Choosing moments to bound the energy of a C₁₂H₁₂ hydrocarbon with one square in the Hubbard model

The molecule is C₁₂H₁₂, with the SMILES C=CC=CC=C1C=C(C=C)C1=C. Its 12 carbons, numbered in that order, have one π orbital each, and the 12 bonds are 1–2–…–10, 11–12, 6–11 and 8–11. The Hamiltonian is H = −t Σ hᵢⱼ + U Σ nᵢ↑nᵢ↓, where hᵢⱼ = Σσ (c†ᵢσ cⱼσ + h.c.) hops along a bond. Here t = 1 and U = 2, so energies are in units of t.

E₀ is the lowest energy of this finite lattice model with 12 π electrons. Which of nine families of constraints raise a lower bound on it most?

Bounds are rounded outwards (lower ones down, upper ones up), and in the table of candidates, shares between 1.5% and 2% are rounded down. Unless stated otherwise, gaps and percentages come from the printed numbers.

The Hückel levels are ±2.384, ±1.755, ±1.324, ±1, ±0.638 and ±0.283, so 12 free electrons close a shell below a gap of 0.566, at a total of −14.77. With the interaction, the best determinant found, which breaks spin symmetry with |n↑ − n↓| up to 0.55, gives E₀ ≤ −8.913, and a Lanczos vector of spin 0 over 853,776 determinants gives E₀ ≤ −9.800. Their difference, 0.887, serves as the correlation energy.

A ground state makes the matrix ⟨A†B⟩ positive semidefinite for A, B in any list of operators, and has ⟨A†(Σnᵢ − 12)⟩ = 0, so the least ⟨H⟩ under these conditions is a lower bound. The first list has 1, cᵢσ, nᵢ, nᵢ↑nᵢ↓, cᵢ↑cᵢ↓, the spins Sᵢ and their adjoints. Averaging over spin rotations and particle–hole conjugation leaves 312 unknown moments, and the bound is −14.767, which up to rounding is no better than dropping the interaction. No state has the optimal moments found. They make atom 11 empty, single and double with probabilities p₀ = 0.000, p₁ = 1.000 and p₂ = 0.000, for which Cauchy–Schwarz limits √(⟨h₆,₁₁⟩² + ⟨h₈,₁₁⟩² + ⟨h₁₁,₁₂⟩²) to √(8p₁)(√p₀ + √p₂) = 0.00, yet they have √(0.656² + 0.685² + 1.753²) = 1.99.

At atom 6 the equations of motion are
  [c₆↑, H] = −c₅↑ − c₇↑ − c₁₁↑ + 2n₆↓c₆↑,
  [n₆↓c₆↑, H] = 2n₆↓c₆↑ − (n₆↓c₅↑ − S⁻₆c₅↓ + c†₅↓c₆↑c₆↓) − (n₆↓c₇↑ − S⁻₆c₇↓ + c†₇↓c₆↑c₆↓) − (n₆↓c₁₁↑ − S⁻₆c₁₁↓ + c†₁₁↓c₆↑c₆↓).
They suggest some of these nine candidates, each taken together with adjoints, spin-rotated images and i ↔ j:
- Hubbard operators: nᵢ↓cᵢ↑ on the 12 atoms
- bond hops: c†ᵢσ cⱼσ′ on the 12 bonds
- spin-dressed electrons: Sᶻᵢcⱼ↑ + S⁻ᵢcⱼ↓ on the 12 bonds
- pair-dressed holes: c†ⱼ↓cᵢ↑cᵢ↓ on the 12 bonds
- spin twists: Sᵢ×Sⱼ on the 12 bonds
- distant spin dressings: Sᶻᵢcₖ↑ + S⁻ᵢcₖ↓ on the 13 pairs i, k two bonds apart
- two-site density matrices: ρ ⪰ 0 on the 12 bonds
- three-site density matrices: ρ ⪰ 0 on the 15 connected triples
- stationarity conditions: ⟨[H, A†B]⟩ = 0, true of any eigenstate, for A and B of the form cᵢ↑ or nᵢ↓cᵢ↑

Each round tries every candidate left. The table gives the share of the remaining gap that it closes, and the best is kept. A row ends when its family is kept. We stop after six rounds. Figures for sets whose bounds aren't printed use unrounded values.

candidate | round 1 | round 2 | round 3 | round 4 | round 5 | round 6
Hubbard operators | 89%
bond hops | 79% | 3% | 11% | 5% | 9% | 6%
spin-dressed electrons | 0% | 55%
pair-dressed holes | 52% | 9% | 7% | 5% | 21%
spin twists | 0% | 0% | 5% | 1.5% | 3% | 0.2%
distant spin dressings | 0% | 39% | 43%
two-site density matrices | 38% | 0% | 0% | 0% | 0% | 0%
three-site density matrices | 73% | 20% | 22% | 8%
stationarity conditions | 0% | 0% | 1% | 1% | 7% | 6%

round | added | moments | largest block | seconds for the kept set | E₀ ≥ | gap/correlation energy
1 | Hubbard operators | 408 | 24 | 0.1 | −10.357 | 63%
2 | spin-dressed electrons | 765 | 48 | 0.4 | −10.049 | 28%
3 | distant spin dressings | 1426 | 74 | 1.9 | −9.942 | 16%
4 | three-site density matrices | 1831 | 74 | 5.2 | −9.930 | 15%
5 | pair-dressed holes | 2515 | 98 | 11 | −9.903 | 12%
6 | stationarity conditions | 2593 | 98 | 14 | −9.897 | 11%

The spin-dressed electrons work together with the Hubbard operators: they raise the bound by under 0.001 in round 1, but by 0.308 in round 2. Once the Hubbard operators are in, the gain from bond hops falls from 3.914 to 0.014. Leaving one family out of the final set multiplies its gap by 3.0 (Hubbard operators), 1.96 (spin-dressed electrons), 1.46 (distant spin dressings), 1.25 (three-site density matrices), 1.25 (pair-dressed holes) and 1.06 (stationarity conditions).

Here are some uncertified moments of the optima found, beside the trial state's. Spin correlations are left out where the energy needn't fix them yet.

moment | round 1 | round 2 | round 6 | trial state
⟨n₁↑n₁↓⟩ | 0.106 | 0.124 | 0.132 | 0.140
⟨n₂↑n₂↓⟩ | 0.157 | 0.165 | 0.166 | 0.169
⟨n₃↑n₃↓⟩ | 0.133 | 0.152 | 0.161 | 0.169
⟨n₄↑n₄↓⟩ | 0.145 | 0.161 | 0.165 | 0.173
⟨n₅↑n₅↓⟩ | 0.138 | 0.157 | 0.163 | 0.173
⟨h₁₂⟩ | 1.486 | 1.520 | 1.544 | 1.578
⟨h₂₃⟩ | 1.056 | 1.000 | 0.953 | 0.921
⟨h₃₄⟩ | 1.247 | 1.319 | 1.357 | 1.406
⟨h₄₅⟩ | 1.157 | 1.099 | 1.053 | 1.009
⟨h₅₆⟩ | 1.165 | 1.246 | 1.286 | 1.339
⟨S₁·S₂⟩ | – | −0.412 | −0.409 | −0.417
⟨S₂·S₃⟩ | – | −0.203 | −0.163 | −0.138
⟨S₃·S₄⟩ | – | −0.326 | −0.322 | −0.321
⟨S₄·S₅⟩ | – | −0.233 | −0.201 | −0.162

The mean occupations per one-electron orbital, each rounded on its own, are:

level | round 1 | round 2 | round 6 | trial state
−2.384 | 1.979 | 1.966 | 1.962 | 1.963
−1.755 | 1.962 | 1.949 | 1.948 | 1.947
−1.324 | 1.935 | 1.933 | 1.929 | 1.929
−1.000 | 1.894 | 1.908 | 1.901 | 1.906
−0.638 | 1.787 | 1.844 | 1.851 | 1.868
−0.283 | 1.493 | 1.678 | 1.702 | 1.799
0.283 | 0.507 | 0.322 | 0.298 | 0.201
0.638 | 0.213 | 0.156 | 0.149 | 0.132
1.000 | 0.106 | 0.092 | 0.099 | 0.094
1.324 | 0.064 | 0.067 | 0.071 | 0.070
1.755 | 0.038 | 0.051 | 0.052 | 0.053
2.384 | 0.021 | 0.034 | 0.038 | 0.037

With the multipliers checked in interval arithmetic, the families kept give −9.897 ≤ E₀ ≤ −9.800. For other values of U, here is the bracket with the first list and Hubbard operators, and the share of it that one more family closes.

U | 1 | 4 | 8 | 16
E₀ ≤ | −12.025 | −6.739 | −3.891 | −2.041
E₀ ≥ | −12.220 | −7.807 | −5.052 | −2.843
bond hops | 0% | 4% | 3% | 2%
spin-dressed electrons | 53% | 55% | 56% | 59%
pair-dressed holes | 12% | 7% | 5% | 2%
spin twists | 0% | 0% | 0% | 0%
distant spin dressings | 43% | 32% | 24% | 13%
two-site density matrices | 0% | 0% | 0% | 0%
three-site density matrices | 13% | 28% | 39% | 47%
stationarity conditions | 0% | 0% | 0% | 0%